Contact forces on a line: energy bounds for AABBC with masses 1 : 6 : 3

Particles on a continuous line, at zero total momentum, have H = Σpᵢ²/2mᵢ − Σgᵢⱼ δ(xᵢ − xⱼ), with ħ = 1, masses m_A = 1, m_B = 6 and m_C = 3, and couplings g_AA = −1, g_AB = 2, g_AC = 4, g_BB = 1 and g_BC = 3. Like particles are bosons. Bound the bottom E of the spectrum of AABBC, and test its stability.

Bounds given as decimals are rounded outwards (lower ones down, upper ones up), and decimal values of ε down. Percentages come from the printed numbers.

Pairs. If the kinetic energy is shared out as Σaᵢⱼpᵢⱼ², with pᵢⱼ conjugate to xᵢ − xⱼ, each attractive pair contributes at least −g²/4a. With μ the reduced mass, the naive a = 1/(8μ) drops the pairs' overall motion, and Hall and Post's a = (mᵢ + mⱼ)/(2μΣm) does not. Their optimized version also mixes spectators' momenta into each pᵢⱼ (particles are numbered alphabetically). Percentages are gaps to the best upper bound, relative to its size.
The attractive pairs AB, AC, BB and BC get a = (7/48, 1/6, 1/24, 1/16) and E ≥ 4 × (−48/7) + 2 × (−24) − 6 + 2 × (−36) = −1074/7 (143%), or a = (49/204, 8/51, 2/17, 9/68) and E ≥ 4 × (−204/49) + 2 × (−51/2) − 17/8 + 2 × (−17) ≥ −103.78 (65%). With p₁₃ = (p₁ − p₃)/2 − (11/32)p₂ − (5/16)(p₄ + p₅), p₁₅ = (p₁ − p₅)/2 − (11/32)p₂ − (5/16)(p₃ + p₄), p₃₄ = (p₃ − p₄)/2 and p₃₅ = (p₃ − p₅)/2, the shares can be a = (0.17850, 0.34197, 0.062447, 0.15823), rounded down, and E ≥ −78.25 (24%).

Orderings. Cut space into the orderings of the particles, and split each contact's g into shares y and y′ for the two orderings that meet there. In one ordering, give the particles numbers u that step up by y from left to right. Completing the squares |∂ᵢΨ + 2mᵢuᵢΨ|², with Σmu shifted to 0, absorbs those shares and leaves the energy ε = −2[Σmu² − (Σmu)²/Σm], so E ≥ min ε. One choice is y = g/2. Another is Barta's, 2mᵢuᵢ = −∂ᵢ ln ψ for ψ = exp(−Σκᵢⱼ|xᵢ − xⱼ|) with κ = μg, and then ε is ψ's local energy. Mirror images are counted together.
Here κ = −1/2 (AA), 12/7 (AB), 3 (AC), 3 (BB) and 6 (BC).
ordering | ε for y = g/2 | 2mu from ψ | its ε
AABBC | −389/17 | −83/14, −97/14, −39/7, 3/7, 18 | −2749/28
AABCB | −1226/17 | −83/14, −97/14, −39/7, 6, 87/7 | −1765/28
AACBB | −875/17 | −83/14, −97/14, −6, 45/7, 87/7 | −1789/28
ABABC | −1121/17 | −83/14, −9, −7/2, 3/7, 18 | −2365/28
ABACB | −2525/17 | −83/14, −9, −7/2, 6, 87/7 | −1381/28
ABBAC | −1019/17 | −83/14, −9, −3, −1/14, 18 | −79.08
ABBCA | −749/17 | −83/14, −9, −3, 12, 83/14 | −66.65
ABCAB | −147 | −83/14, −9, 0, 5/2, 87/7 | −1129/28
ABCBA | −79 | −83/14, −9, 0, 9, 83/14 | −48.65
ACABB | −1565/17 | −83/14, −12, −13/14, 45/7, 87/7 | −1633/28
ACBAB | −1446/17 | −83/14, −12, 3, 5/2, 87/7 | −1633/28
BAABC | −659/17 | −87/7, −5/2, −7/2, 3/7, 18 | −76.14
BAACB | −1766/17 | −87/7, −5/2, −7/2, 6, 87/7 | −41.00
BABAC | −1784/17 | −87/7, −5/2, −3, −1/14, 18 | −283/4
BACAB | −232 | −87/7, −5/2, 0, 5/2, 87/7 | −32.00
BBAAC | −659/17 | −87/7, −45/7, 13/14, −1/14, 18 | −283/4
Halving is limited by BACAB, where u = (0, 1, 3, 5, 6) and E ≥ −2[269 − 51²/17] = −232 (268%). Barta's choice is limited by AABBC, and gives E ≥ −2749/28 (56%).

Best shares. Maximizing min ε, with y + y′ ≥ g at each contact, is a convex problem, whose solution is rounded here. The last column compares its multipliers with the orderings' probabilities in the best one-term trial state, each rounded so that they add up to 1.
ordering | y | ε | probability
AABBC | −0.5, 2.43, 0.5, 2.31 | −63.76 | 0.096 / 0.076
AABCB | −0.5, 2.56, 1.29, 0.69 | −64.06 | 0.087 / 0.086
AACBB | −0.5, 2.19, 1.71, 0.5 | −63.63 | 0.089 / 0.086
ABABC | 1.72, −0.43, 1.53, 2.26 | −63.71 | 0.065 / 0.057
ABACB | 1.84, −0.56, 2.33, 0.74 | −63.81 | 0.056 / 0.065
ABBAC | 1.85, 0.5, 0.47, 2.45 | −63.88 | 0.070 / 0.060
ABBCA | 2.07, 0.5, 2.01, 1.55 | −63.90 | 0.171 / 0.162
ABCAB | 2, 1.04, 1.67, −0.17 | −63.82 | 0.060 / 0.077
ABCBA | 2.17, 0.99, 0.99, 2.17 | −63.47 | 0.081 / 0.091
ACABB | 1.25, 1.81, 0.79, 0.5 | −63.97 | 0.058 / 0.058
ACBAB | 1.39, 1.96, 1.21, −0.07 | −63.86 | 0.066 / 0.069
BAABC | 0.28, −0.5, 1.76, 2.23 | −64.02 | 0.023 / 0.024
BAACB | 0.16, −0.5, 2.49, 0.77 | −63.76 | 0.019 / 0.027
BABAC | 0.15, 0.91, 0.24, 2.61 | −63.72 | 0.026 / 0.025
BACAB | 0, 1.51, 1.51, 0 | −63.85 | 0.010 / 0.016
BBAAC | 0.5, 1.09, −0.5, 2.75 | −64.11 | 0.023 / 0.021
So E ≥ −64.11, and with six decimals in y, E ≥ −63.82 (1.2%, 0.1 s).

Upper bounds. The state exp(−Σ c × gap between neighbours) is continuous if each rate c depends only on the two groups that the gap separates, and an ordering then has weight Π1/c, as does its mirror image.
Barta's ψ has c = 83/14 (A|ABBC), 87/7 (B|AABC), 18 (C|AABB), 90/7 (AA|BBC), 209/14 (AB|ABC), 251/14 (AC|ABB), 132/7 (BB|AAC) and 129/7 (BC|AAB), and the weighted mean of its unrounded ε gives E ≤ −61.82. Rates (5.9, 14, 16, 12, 16, 18, 19, 19) give −62.61, and a sum of six such terms gives −63.07 (6.8 s).

Result. The same method bounds the fragments, whose energies are the break-up thresholds. For the whole cluster, −63.82 ≤ E ≤ −63.07. The thresholds obey E(ABBC) ≥ −45.62, E(AABC) ≥ −31.75, E(BBC) + E(AA) ≥ −25.25 and E(ABC) + E(AB) ≥ −22.95, and the rest are no lower than the last, so AABBC is stable by at least 17.